The mixture A₂BC in a three-dimensional trap, with Gaussian forces

Two bosons A of mass 1, one particle B of mass 3 and one particle C of mass 3 move in ℝ³, each with p²/2m + ½mx² (ħ = ω = 1). A pair at distance r has V = 0.5 exp(−r²/2.25) for AA, V = 2 exp(−r²/2.25) for AB, V = −exp(−r²/2.25) for AC and V = 0.5 exp(−r²/2.25) for BC. E is the ground-state energy.

Bounds, including those on the pairs' levels, are rounded outwards (lower ones down, upper ones up). The gap and percentages come from the printed numbers.

The total mass is 2 + 3 + 3 = 8. Post's identity makes H − 3/2 a sum of pair terms ½wp² + ½kr² + V, with k = mm′/8 and w = (m + m′)²/(8mm′). Bazley's projection certifies their levels.
pair | number | k | w | √(wk) | first order | level ≥
AA | 1 | 1/8 | 1/2 | 0.2500 | 0.3750 + 0.1926 | 0.5389
AB | 2 | 3/8 | 2/3 | 0.5000 | 0.7500 + 0.9951 | 1.5010
AC | 2 | 3/8 | 2/3 | 0.5000 | 0.7500 − 0.4976 | 0.2017
BC | 1 | 9/8 | 1/2 | 0.7500 | 1.1250 + 0.3388 | 1.4572
So E ≥ 1.5 + 0.5389 + 2 × 1.5010 + 2 × 0.2017 + 1.4572 = 6.9015.

The internal kinetic energy of A₂ can be reshared, since any normalized mix of pᵢ − P/N, pⱼ − P′/N′ and two species' relative momentum is conjugate to r, with P and P′ their total momenta. A share s from N bosons of total mass M gives like pairs w = 4s/M, and n unlike pairs √w = Σ√(s(N − 1)²/Mn) + √((M + M′)²/8MM′n). A gives 0.11 (was 1/4) to AA, 0.14 (was 3/8) to AB and 0.75 (was 3/8) to AC (0.34 s to optimize).
pair | w, rounded down | √(wk) | first order | level ≥
AA | 0.11 × 2 ≥ 0.22000 | 0.1658 | 0.2487 + 0.2495 | 0.4520
AB | [√(0.14 × 1/4) + √(25/96)]² ≥ 0.48635 | 0.42706 | 0.6406 + 1.0820 | 1.4367
AC | [√(0.75 × 1/4) + √(25/96)]² ≥ 0.88985 | 0.57766 | 0.8665 − 0.4573 | 0.3626
BC | 1/2 ≥ 0.50000 | 0.7500 | 1.1250 + 0.3388 | 1.4572
Now E ≥ 1.5 + 0.4520 + 2 × 1.4367 + 2 × 0.3626 + 1.4572 = 7.0078.

From above take exp(−½Σar²), with a = 0.097 for AA, 0.14 for AB, 0.52 for AC and 0.98 for BC. A pair has ⟨r²⟩ = (3/2)R and ⟨exp(−r²/2.25)⟩ = (1 + R/2.25)^(−3/2), where R is its resistance in a network of conductances a. Modes within A have stiffness 2 × 0.097 + 1 × 0.14 + 1 × 0.52 = 0.854. Energies are rounded up.
pair | R | (3/4)a(1/m + 1/m′) | (3/4)kR | ⟨V⟩ | all such pairs
AA | 2/0.854 ≈ 2.342 | 0.1455 | 0.2196 | 0.1715 | 0.5366
AB | (1/2)/0.854 + 1/0.78455 ≈ 1.8601 | 0.1400 | 0.5232 | 0.8101 | 2.9466
AC | (1/2)/0.854 + 1/1.2578 ≈ 1.3805 | 0.5200 | 0.3883 | −0.4878 | 0.8410
BC | 1/1.2006 ≈ 0.8329 | 0.4900 | 0.7028 | 0.3118 | 1.5046
With the centre of mass, E ≤ 7.3288.

So 7.0078 ≤ E ≤ 7.3288. The gap 0.3210 is 10% of the trial state's Σ|⟨V⟩| = 3.08, and resharing closed 25% of Post's. Gaussians of the unrounded widths overshoot the reshared levels by totals of 0.0096 for AA, 0.1854 for AB, 0.0426 for AC and 0.0076 for BC, leaving 0.0758 for the trial state's extra kinetic energy and rounding. Repulsion wins, as E is above the free 6.

Changing only AB gives:
V for AB | A's share to AB | Post | reshared | upper
−2 exp(−r²/2.25) | 0.594 | 3.047 | 3.155 | 3.261
exp(−r²/2.25) | 0.18 | 6.273 | 6.359 | 6.467
4 exp(−r²/2.25) | 0.17 | 7.651 | 7.745 | 8.764